Levels of the one-dimensional well (x² + x³)e^(−x²), from integrals of the potential

On the whole line, H = −d²/dx² − g v(x), with v = (x² + x³)e^(−x²). Write its levels as −κ², with κ₁ > κ₂ > …. Bound κ₁ for g = 0.8, 3, 6.9, 12, 25 and 60, using only integrals of v and its derivatives. Relative errors are in brackets.

Bounds are rounded outwards (lower ones down, upper ones up). Percentages come from the printed numbers.

The Faddeev–Zakharov trace identities say that Σκ = I₁ + m₀, Σκ³ = I₃ − 3m₂, Σκ⁵ = I₅ + 5m₄ and Σκ⁷ = I₇ − 7m₆. The I are the Korteweg–de Vries integrals below, and mₙ = −∫₀^∞ kⁿ ln|t(k)| dk/π, where t is the transmission amplitude. Since |t| ≤ 1, the mₙ are moments of a positive measure, and dropping them gives bounds that alternate in direction.

Here v′ = x(2 + 3x − 2x² − 2x³)e^(−x²) and v″ = 2(1 + 2x − 7x² + 2x⁴)(1 + x)e^(−x²). Over the whole line, and enclosed in interval arithmetic,
∫v = √π/2 ≈ 0.8862269
∫v² = 27√2 √π/128 ≈ 0.5287419
∫v³ = 5√3 √π/48 ≈ 0.3197896
∫v⁴ = 62475√π/524288 ≈ 0.2112084
∫v′² = 61√2 √π/128 ≈ 1.194565
∫vv′² = 23√3 √π/162 ≈ 0.43586138
∫v″² = 453√2 √π/128 ≈ 8.871114

I₁ = (1/4)∫gv ≈ 0.2215567g
I₃ = (3/16)∫g²v² ≈ 0.09913911g²
I₅ = (5/32)∫(g³v³ − g²v′²/2) ≈ 0.04996712g³ − 0.09332539g²
I₇ = (35/256)∫(g⁴v⁴ − 2g³vv′² + g²v″²/5) ≈ 0.02887615g⁴ − 0.1191808g³ + 0.2425695g²

For g ≤ 6.9 there is exactly one level: I₁ > 0 requires one, a wall at x = 1.25 removes at most one, and a validated node count finds none on either side of it. So κ₁ lies above I₁ and I₅^(1/5) (if I₅ > 0), and below I₃^(1/3) and I₇^(1/7). Cauchy–Schwarz does better: m₂² ≤ m₀m₄ raises the lower bound, and m₄² ≤ m₂m₆ lowers the upper one. Errors are measured from the middle of the node count's interval.
- g = 0.8: the four integrals are about 0.177245, 0.0634490, −0.0341451 and 0.106052. So κ₁ is above 0.177 (45%), and below 0.399 (24%) and 0.726 (126%). Cauchy–Schwarz leaves 0.221 (31%) to 0.369 (15%), and node counting gives 0.3205 < κ₁ < 0.3206.
- g = 3: the four integrals are about 0.664670, 0.892252, 0.509184 and 1.30421. So κ₁ is above 0.664 (29%) and 0.873 (6.0%), and below 0.963 (3.6%) and 1.039 (12%). Cauchy–Schwarz leaves 0.896 (3.6%) to 0.940 (1.2%), and node counting gives 0.9291 < κ₁ < 0.9292.
- g = 6.9: the four integrals are about 1.52874, 4.72001, 11.9714 and 37.8507. So κ₁ is above 1.52 (8.4%) and 1.642 (1.1%), and below 1.678 (1.1%) and 1.681 (1.3%). Cauchy–Schwarz leaves 1.649 (0.64%) to 1.6614 (0.11%), and node counting gives 1.65960 < κ₁ < 1.65961.

With any number of levels, κ₁³ ≤ I₃, κ₁⁷ ≤ I₇ and κ₁² ≥ I₅/I₃. If κ₁³ has to exceed I₃/2, then κ₁⁵ + (I₃ − κ₁³)^(5/3) ≥ I₅ is stronger.
- g = 12: the four integrals are about 2.65868, 14.2760, 72.9043 and 427.761. So κ₁ is below 2.426 (2.4%) and 2.3763 (0.33%), and above 2.25 (5.0%) and 2.347 (0.91%). As I₁ exceeds the best upper bound, there are at least two levels. Node counting gives 2.36859 < κ₁ < 2.36860, and numerically κ ≈ 2.369 and 0.7772, whose cubes make up 96% of I₃.
- g = 25: the four integrals are about 5.53892, 61.9619, 722.408 and 9569.15. So κ₁ is below 3.96 (7.3%) and 3.705 (0.41%), and above 3.41 (7.6%) and 3.649 (1.1%). As I₁ exceeds the best upper bound, there are at least two levels. Node counting gives 3.6900 < κ₁ < 3.6901, and numerically κ ≈ 3.690, 2.149 and 0.4071, whose cubes make up 97% of I₃.
- g = 60: the four integrals are about 13.2934, 356.901, 10456.9 and 349365. So κ₁ is below 7.10 (17%) and 6.20 (2.1%), and above 5.41 (11%). As I₁ exceeds twice the best upper bound, there are at least three levels. Node counting gives 6.071 < κ₁ < 6.072, and numerically κ ≈ 6.071, 4.591, 2.941, 1.284 and 0.1639, whose cubes make up 98% of I₃.